Testing the textbook uncertainty estimate for a three-term power-law potential in four dimensions

(a) A particle in four dimensions has H = −∇² + V with V = 4r − 1/r + 8/r² (ħ²/2m = 1). E₀ is its lowest energy. The kinetic energy here is at least 4/⟨r²⟩. Let C be the minimum over s > 0 of F = 4/s² + V(s). Prove or refute the claim E₀ ≥ C.
(b) As in (a), with V = 4r − 6/r + 8/r².
(c) As in (a), with V = 4r − 10/r + 8/r².

Bounds, including those on C, are rounded outwards (lower ones down, upper ones up). Gaps and percentages come from the rounded numbers as printed.

(a) The ground state has no node, so work among radial states. Here ∇²ψ = ψ″ + 3ψ′/r, with weight r³.

Jensen's inequality would settle it if V were convex in r², but 4r and −1/r are concave in it. Here F = 4s − 1/s + 12/s², and
  s²(F − 31/3) = 4s³ − 31s²/3 − s + 12 = (s − 7/4)²(4s + 21/8) + (25/24)(s − 39/20)² ≥ 0
while F(7/4) = 7 − 4/7 + 192/49 = 507/49 < 10.347. So C is at most that, and at least 31/3 > 10.333.

For real W(r), integrating ‖ψ′ + Wψ‖² by parts gives H = A†A + U, with A = d/dr + W and U = V + div W − W², where div W = W′ + 3W/r (it is enough to treat ψ that vanish near r = 0). As A†A ≥ 0, E₀ ≥ inf U, and a number lies under U if the difference can be written with no negative term. With W = b + a/r, U = 4r − b² + (−2ab + 3b − 1)/r + (−a² + 2a + 8)/r², and inf U is largest near a = −2.00 and b = 1.96. For W = 2 − 2/r,
  div W = 6/r − 4/r² and W² = 4 − 8/r + 4/r²
  U = 4r − 4 + 13/r
  r(U − 52/5) = 4r² − 72r/5 + 13 = 4(r − 9/5)² + 1/25 ≥ 0
so E₀ ≥ 52/5 = 10.4. That exceeds C, so the claim is true here.

Upper bound. The mean energy of any trial state is at least E₀. The state ψ = r² e^(−a²r²/2) has ⟨rⁿ⁺²⟩/⟨rⁿ⟩ = (n + 8)/(2a²) and ⟨r⟩ = 35√π/(32a), and kinetic energy 4a²/3. So ⟨H⟩ = 4a²/3 + 35√π/(8a) − 5√π·a/16 + 8a²/3, which has a minimum near a = 1.01, and a = 1 gives E₀ ≤ 4/3 + 35√π/8 − 5√π/16 + 8/3 = 4 + 65√π/16 < 11.201.

So 10.400 ≤ E₀ ≤ 11.201, a gap of 35% of the zero-point energy (2.29). Numerically (uncertified) E₀ ≈ 11.1767. On the same scale the lower bound misses it by 34%, and the upper by 1.1%. C ≈ 10.3453 lies below the numerical E₀ by 36% of that scale.

(b) Jensen's inequality would settle it if V were convex in r², but 4r and −6/r are concave in it. Here F = 4s − 6/s + 12/s², and
  s²(F − 117/16) = 4s³ − 117s²/16 − 6s + 12 = 4s(s − 3/2)² + (75/16)(s − 8/5)² ≥ 0
while F(3/2) = 6 − 4 + 16/3 = 22/3 < 7.334. So C is at most that, and at least 117/16 > 7.312.

With W = b + a/r, U = 4r − b² + (−2ab + 3b − 6)/r + (−a² + 2a + 8)/r², and inf U is largest near a = −2.00 and b = 2.25. For W = 7/3 − 2/r,
  div W = 7/r − 4/r² and W² = 49/9 − 28/(3r) + 4/r²
  U = 4r − 49/9 + 31/(3r)
  r(U − 37/5) = 4r² − 578r/45 + 31/3 = 4(r − 289/180)² + 179/8100 ≥ 0
so E₀ ≥ 37/5 = 7.4. That exceeds C, so the claim is true here.

Upper bound. Take ψ = φ = r^(11/3) e^(−10r/3), so that ψ′/φ = 11/(3r) − 10/3. Averaging over the normalized φ², ⟨rⁿ⁺¹⟩/⟨rⁿ⟩ = (3n + 34)/20, so ⟨1/r²⟩ = 100/217, ⟨1/r⟩ = 20/31 and ⟨r⟩ = 17/10. Then
  kinetic = ⟨100/9 − 220/(9r) + 121/(9r²)⟩ = 100/9 − 4400/279 + 12100/1953 = 1000/651
  potential = ⟨4r − 6/r + 8/r²⟩ = 34/5 − 120/31 + 800/217 = 7178/1085
and E₀ ≤ 1000/651 + 7178/1085 = 26534/3255 < 8.152.

So 7.400 ≤ E₀ ≤ 8.152, a gap of 27% of the zero-point energy (2.82). Numerically (uncertified) E₀ ≈ 8.1339. On the same scale the lower bound misses it by 26%, and the upper by 0.64%. C ≈ 7.3237 lies below the numerical E₀ by 29% of that scale.

(c) Jensen's inequality would settle it if V were convex in r², but 4r and −10/r are concave in it. Here F = 4s − 10/s + 12/s², and
  s²(F − 137/30) = 4s³ − 137s²/30 − 10s + 12 = (s − 4/3)²(4s + 1/12) + (361/60)(s − 80/57)² ≥ 0
while F(4/3) = 16/3 − 15/2 + 27/4 = 55/12 < 4.584. So C is at most that, and at least 137/30 > 4.566.

With W = b + a/r, U = 4r − b² + (−2ab + 3b − 10)/r + (−a² + 2a + 8)/r², and inf U is largest near a = −2.00 and b = 2.53. For W = 5/2 − 2/r,
  div W = 15/(2r) − 4/r² and W² = 25/4 − 10/r + 4/r²
  U = 4r − 25/4 + 15/(2r)
  r(U − 47/10) = 4r² − 219r/20 + 15/2 = 4(r − 219/160)² + 39/6400 ≥ 0
so E₀ ≥ 47/10 = 4.7. That exceeds C, so the claim is true here.

Upper bound. Take ψ = φ = r³ e^(−10r/3), so that ψ′/φ = 3/r − 10/3. Averaging over the normalized φ², ⟨rⁿ⁺¹⟩/⟨rⁿ⟩ = 3(n + 10)/20, so ⟨1/r²⟩ = 50/81, ⟨1/r⟩ = 20/27 and ⟨r⟩ = 3/2. Then
  kinetic = ⟨100/9 − 20/r + 9/r²⟩ = 100/9 − 400/27 + 50/9 = 50/27
  potential = ⟨4r − 10/r + 8/r²⟩ = 6 − 200/27 + 400/81 = 286/81
and E₀ ≤ 50/27 + 286/81 = 436/81 < 5.383.

So 4.700 ≤ E₀ ≤ 5.383, a gap of 20% of the zero-point energy (3.45). Numerically (uncertified) E₀ ≈ 5.3669. On the same scale the lower bound misses it by 19%, and the upper by 0.47%. C ≈ 4.5742 lies below the numerical E₀ by 23% of that scale.